Quenched free energy of a disordered interface between two walls

An interface has heights 0 to 3, and at each step stays level, with weight x, or moves by one. It then gains the weight u at height 0 or v at height 3. Steps are independently of type A with (u, v) = (1, 5) or B with (u, v) = (5, 1), with probabilities 4/5 and 1/5, and x = 4 throughout. Bound γ = lim ⟨ln Z⟩/N = −βf per step.

Bounds are rounded outwards (lower ones down, upper ones up), as are the least and greatest ratios below. Gaps come from the printed numbers.

The state is the height. From the old state (row) to the new (column), the transfer matrices are A = [4 1 0 0; 1 4 1 0; 0 1 4 5; 0 0 1 20] and B = [20 1 0 0; 5 4 1 0; 0 1 4 1; 0 0 1 4].

By Jensen, averaging Z itself bounds γ from above: (4/5)A + (1/5)B = [36 5 0 0; 9 20 5 0; 0 5 20 21; 0 0 5 84]/5 has the characteristic polynomial 25λ⁴ − 800λ³ + 8049λ² − 31080λ + 39501 and top eigenvalue 17.1220, so γ ≤ 2.8404. Multiplying each type's matrix by some c > 0 only adds ⟨ln c⟩ to γ, but can improve this annealed bound (Morita). Annealing shifts the types' frequencies to 0.949 and 0.051, and c = (3, 11) counters that. It gives [268 23 0 0; 67 92 23 0; 0 23 92 71; 0 0 23 284]/5, with eigenvalue 58.4625, and subtracting (4/5) ln 3 + (1/5) ln 11 leaves γ ≤ 2.7100. Such weights on runs of 2, 3 and 4 steps give 2.7072, 2.7068 and 2.7066. From below, ln Z is convex in the entries' logarithms, so each entry may be replaced by its geometric mean: [5.51892 1 0 0; 1.37973 4 1 0; 0 1 4 3.62390; 0 0 1 14.4956] has eigenvalue 14.8330, and γ ≥ 2.6968.

End the product of matrices with the column e = (1, 2, 2, 1), which doesn't change γ. A step M after the k steps W multiplies Z by a weighted mean of the ratios of WMe's components to We's, whatever came earlier. So the mean logarithms of the least and greatest ratio bound γ.
k = 0: Ae = (6, 11, 15, 22): 11/2 to 22; Be = (22, 15, 11, 6): 11/2 to 22. So ln(11/2) ≤ γ ≤ ln 22, or 1.704 ≤ γ ≤ 3.092.
k = 1: AAe = (35, 65, 181, 455): 35/6 to 455/22; ABe = (103, 93, 89, 131): 89/15 to 103/6; BAe = (131, 89, 93, 103): 89/15 to 103/6; BBe = (455, 181, 65, 35): 35/6 to 455/22. So (17/25) ln(35/6) + (8/25) ln(89/15) ≤ γ ≤ (17/25) ln(455/22) + (8/25) ln(103/6), or 1.769 ≤ γ ≤ 2.970.
k = 2: AAAe = (205, 476, 3064, 9281): 41/7 to 20.398; AABe = (505, 564, 1104, 2709): 387/65 to 101/7; ABAe = (613, 580, 976, 2153): 613/103 to 16.436; ABBe = (2001, 1244, 616, 765): 765/131 to 19.428; BAAe = (765, 616, 1244, 2001): 765/131 to 19.428; BABe = (2153, 976, 580, 613): 613/103 to 16.436; BBAe = (2709, 1104, 564, 505): 387/65 to 101/7; BBBe = (9281, 3064, 476, 205): 41/7 to 20.398. The unrounded ratios give 1.772 ≤ γ ≤ 2.918.
k = 3: AAAAe = (1296, 5173, 59137, 188684): 6.321 to 20.331; AAABe = (2584, 3865, 18525, 55284): 5.956 to 12.605; AABAe = (3032, 3909, 15249, 44036): 6.003 to 16.256; AABBe = (9248, 7593, 7533, 15916): 5.875 to 18.313; ABAAe = (3676, 4473, 15597, 41264): 5.996 to 19.166; ABABe = (9588, 6637, 6361, 12840): 5.963 to 15.642; ABBAe = (11940, 7689, 5885, 10664): 5.967 to 13.940; ABBBe = (40188, 22013, 5993, 4576): 5.981 to 20.084; BAAAe = (4576, 5993, 22013, 40188): 5.981 to 20.084; BAABe = (10664, 5885, 7689, 11940): 5.967 to 13.940; BABAe = (12840, 6361, 6637, 9588): 5.963 to 15.642; BABBe = (41264, 15597, 4473, 3676): 5.996 to 19.166; BBAAe = (15916, 7533, 7593, 9248): 5.875 to 18.313; BBABe = (44036, 15249, 3909, 3032): 6.003 to 16.256; BBBAe = (55284, 18525, 3865, 2584): 5.956 to 12.605; BBBBe = (188684, 59137, 5173, 1296): 6.321 to 20.331. The unrounded ratios give 1.810 ≤ γ ≤ 2.890.

Gaps are relative to the plain annealed bound's excess over the last row's midpoint, 0.137.
k | sequences | γ ≥ | γ ≤ | gap | time
3 | 16 | 1.810 | 2.890 | 788% | <0.01 s
4 | 32 | 1.910 | 2.870 | 701% | <0.01 s
5 | 64 | 2.070 | 2.848 | 568% | <0.01 s
6 | 128 | 2.233 | 2.823 | 431% | <0.01 s
7 | 256 | 2.365 | 2.799 | 317% | <0.01 s
8 | 512 | 2.461 | 2.778 | 231% | <0.01 s
10 | 2,048 | 2.579 | 2.747 | 123% | 0.01 s
12 | 8,192 | 2.640 | 2.729 | 65% | 0.04 s
14 | 32,768 | 2.671 | 2.719 | 35% | 0.1 s
16 | 131,072 | 2.687 | 2.713 | 19% | 0.6 s
18 | 524,288 | 2.696 | 2.710 | 10% | 2 s

The periodic chain AABAA grows at 2.7035 per step, within the bounds. Long pure stretches, with eigenvalues 20.3078 and 20.3078, give 3.0110, above γ.